A wire network of seven cells at flux 1/2 per square

· · 1 · ·
· 2 3 4 5
6 3 3 4 4
7 7 7 4 ·

Equal digits mark the unit squares of one cell, and thin wires follow the cells' outlines. With f = 1/2 flux quanta per square, bound the lowest eigenvalue λ of (−i d/ds − a)², where a is the vector potential along a wire and junctions are Kirchhoff. In a superconductor, λ sets the Little–Parks shift of Tc.

Bounds are rounded outwards (lower ones down, upper ones up). Percentages come from the printed bounds.

From the picture's lower left corner, the junctions are at A(2, 3), B(3, 3), C(4, 3), D(1, 2), E(5, 2), F(0, 1), G(1, 1), H(3, 1), I(3, 0). A ring of length P whose flux is δ from an integer costs at least (2πδ/P)². Share out each wire's kinetic energy among rings:

cells enclosed | wires | P | flux | level | share | share×level ≥
1 | AB AB′ | 4 | 1/2 | π²/16 | 1/5 | 0.1233
2 | AD AD′ | 4 | 1/2 | π²/16 | 1/5 | 0.1233
5 | CE CE′ | 4 | 1/2 | π²/16 | 1/10 | 0.0616
6 | DF DG FG | 4 | 1/2 | π²/16 | 1/5 | 0.1233
7 | FG FI GH HI | 8 | 3/2 | π²/64 | 2/5 | 0.0616
4, 5 | BC BH CE EI HI | 10 | 5/2 | π²/100 | 3/5 | 0.0592
4, 7 | BC BH CE′ EI FG FI GH | 16 | 7/2 | π²/256 | 2/5 | 0.0154

No wire's shares may exceed 1 in all, and each wire collects share×level from every ring through it. The phase θ is for later.

wire | cells beside it | ℓ | θ = 2πf∫x dy | share used | cost per probability
AB | 1, 3 | 1 | 0 | 1/5 | 0.1233
AB′ | 1 | 3 | −π | 1/5 | 0.1233
AD | 2, 3 | 2 | −2π | 1/5 | 0.1233
AD′ | 2 | 2 | −π | 1/5 | 0.1233
BC | 4 | 1 | 0 | 1 | 0.0592 + 0.0154 = 0.0746
BH | 3, 4 | 2 | −6π | 1 | 0.0592 + 0.0154 = 0.0746
CE | 5 | 2 | −5π | 7/10 | 0.0616 + 0.0592 = 0.1208
CE′ | 4, 5 | 2 | −4π | 1/2 | 0.0616 + 0.0154 = 0.0770
DF | 6 | 2 | 0 | 1/5 | 0.1233
DG | 3, 6 | 1 | −π | 1/5 | 0.1233
EI | 4 | 4 | −9π | 1 | 0.0592 + 0.0154 = 0.0746
FG | 6, 7 | 1 | 0 | 1 | 0.1233 + 0.0616 + 0.0154 = 0.2003
FI | 7 | 4 | 0 | 4/5 | 0.0616 + 0.0154 = 0.0770
GH | 3, 7 | 2 | 0 | 4/5 | 0.0616 + 0.0154 = 0.0770
HI | 4, 7 | 1 | −3π | 1 | 0.0616 + 0.0592 = 0.1208

The cheapest wire bounds the whole, so λ ≥ 0.0746, set by BC, BH and EI. From above, London's trial state has constant modulus. If its phase winds (0, 0, 2, 2, 0, 0, 2) times around the cells, its loop currents 2πj obey Kirchhoff's equations, with lengths as resistances and winding − flux as the source:

4j₁ − j₃ = −1/2
4j₂ − 2j₃ = −1/2
−j₁ − 2j₂ + 8j₃ − 2j₄ − j₆ − 2j₇ = 2 − 3/2
−2j₃ + 10j₄ − 2j₅ − j₇ = 2 − 2
−2j₄ + 4j₅ = −1/2
−j₃ + 4j₆ − j₇ = −1/2
−2j₃ − j₄ − j₆ + 8j₇ = 2 − 3/2

Thus j ≈ (−0.12230, −0.11959, 0.01081, −0.01994, −0.13497, −0.11006, 0.04895), and Σj×(right side) ≈ 0.27334. Times 4π², over the total length 30, this gives λ ≤ 0.3598. The windings (0, 0, 2, 2, 0, 1, 1) give the next-lowest value, 0.3672.

Solving on each wire gives an exact count. The levels below k² number Σ⌊kℓ/π⌋ plus the negative pivots of the Hermitian matrix with diagonal Σ cot kℓ and off-diagonals −Σexp(iθ)/sin kℓ.

Here every kℓ is below π, so only the pivots count.

k | pivots, A to I | count
0.3821 | 5.03, 5.97, 3.37, 5.62, 2.13, 3.20, 3.50, 3.50, 0.0011 | 0
0.3822 | 5.03, 5.97, 3.37, 5.62, 2.13, 3.20, 3.50, 3.50, −0.00055 | 1

The count gives 0.146000 ≤ λ ≤ 0.146077. The rings reach 51% of that upper bound, and London's exceeds it by 146%.

The three methods at this and other fields:

flux f | rings' bound, best shares | λ | London's bound | windings
1/12 | 0.0267 | 0.0630 to 0.0631 | 0.0902 | (0, 0, 0, 1, 0, 0, 0)
1/6 | 0.0424 | 0.0848 to 0.0849 | 0.104 | (0, 0, 1, 1, 0, 0, 0)
1/4 | 0.0375 | 0.0755 to 0.0756 | 0.0900 | (0, 0, 1, 1, 0, 0, 1)
1/3 | 0.0304 | 0.111 to 0.112 | 0.197 | (0, 0, 1, 2, 0, 0, 1)
5/12 | 0.0359 | 0.126 to 0.127 | 0.267 | (0, 0, 2, 2, 0, 0, 1)
1/2 | 0.0752 | 0.146000 to 0.146077 | 0.360 | (0, 0, 2, 2, 0, 0, 2)